Is there a gap in a four-state chain with the moves 01 ↔ 10, 02 ↔ 20 and 13 ↔ 31?

Each site of an infinite chain has the states |0⟩, |1⟩, |2⟩, |3⟩, and H = Σhᵢ, where hᵢ acts on 2 consecutive sites as 3P₁ + P₂ + 2P₃, with orthogonal projectors on
P₁: |01⟩ − 2|10⟩
P₂: 3|02⟩ − 2|20⟩
P₃: 3|13⟩ − |31⟩
Bound Δ, the infimum of the positive spectrum over all finite defects and domain walls between zero-energy states.

All bounds are rounded outwards (lower ones down, upper ones up). The factor after “at least” comes from the printed bounds, and is rounded down.

The moves conserve the counts N(1), N(2) and N(3). Up to period 3, the repeating patterns on which no term acts are 0, 1, 2, 3, 03, 12, 23, 003, 033, 112, 122, 223 and 233.

Upper bounds. H maps a finite defect in such patterns only to other shapes and positions of it, and any positive level among these is at least Δ (z is the Bloch phase per step, tried at ±1). A search of hundreds of defects for low levels gave these examples:
- …111 3 111… only hops, in steps of 1. On it 5H = 10 − 3z − 3z⁻¹. At z = 1 this is 4/5.
- …000 1 000… only hops, in steps of 1. On it 5H = 15 − 6z − 6z⁻¹. At z = 1 this is 3/5.
- …000 2 000… only hops, in steps of 1. On it 13H = 13 − 6z − 6z⁻¹. At z = 1 this is 1/13.
- …222 011 222… reaches more than 1000 shapes. Keeping 3, 10, 40, 200, 1000 of them, always adding the narrowest neighbour (widths up to 3, 7, 22, 102, 502), and minimizing ⟨H²⟩/⟨H⟩, which ignores zero modes, gives Δ ≤ 0.896, 0.0891, 0.00931, 0.00931, 0.00931.

On 3 sites, h₁+h₂ splits the strings on which it acts into connected classes:
001 010 100 (and 1 more with this spectrum): [[3,−6,0], [−6,15,−6], [0,−6,12]]/5, eigenvalues 0, 9/5, 21/5
002 020 200 (and 1 more with this spectrum): [[9,−6,0], [−6,13,−6], [0,−6,4]]/13, eigenvalues 0, 7/13, 19/13
012 102 120: [[39,−78,0], [−78,201,−30], [0,−30,20]]/65, characteristic polynomial x(65x² − 260x + 87), eigenvalues 0, 0.369, 3.63
013 031 103: [[12,−3,−6], [−3,1,0], [−6,0,12]]/5, characteristic polynomial x(25x² − 125x + 123), eigenvalues 0, (25 − √133)/10, (25 + √133)/10
021 201 210: [[45,−30,0], [−30,59,−78], [0,−78,156]]/65, characteristic polynomial x(65x² − 260x + 183), eigenvalues 0, 0.912, 3.09
023 203 (and 1 more with this spectrum): [[9,−6], [−6,4]]/13, eigenvalues 0, 1
113 131 311 (and 1 more with this spectrum): [[9,−3,0], [−3,10,−3], [0,−3,1]]/5, eigenvalues 0, 7/5, 13/5
130 301 310: [[9,0,−3], [0,3,−6], [−3,−6,13]]/5, characteristic polynomial x(25x² − 125x + 138), eigenvalues 0, (25 − √73)/10, (25 + √73)/10
132 312 (and 1 more with this spectrum): [[9,−3], [−3,1]]/5, eigenvalues 0, 2

Lower bounds. Let εₘ be the least nonzero level of m consecutive terms with open ends. Terms more than 1 apart commute, so their products are ≥ 0, and ‖h‖ ≤ 3. Squaring the block and adding its translates, as Knabe did, then gives Δ ≥ (mεₘ − 3)/(m − 1), which no length below makes positive. A semidefinite program also looks for a γ for which H² − γH splits into positive m-term pieces and positive distant products, so Δ ≥ γ.
m | largest matrix | εₘ ≥ | in the class of | unknowns in the program | γ | seconds
2 | 3 | 0.3685 | 012 | 3 | none | 0.03
3 | 6 | 0.1609 | 0122 | 34 | none | 0.09
4 | 10 | 0.0824 | 01122 | 283 | none | 0.3
5 | 20 | 0.0398 | 011222 | 2098 | none | 3
6 | 35 | 0.0251 | 0111222 | – | not run | 1

So Δ ≤ 0.00931, and none of these lower bounds is positive. The level ε₆ exceeds Δ by a factor of at least 2.6.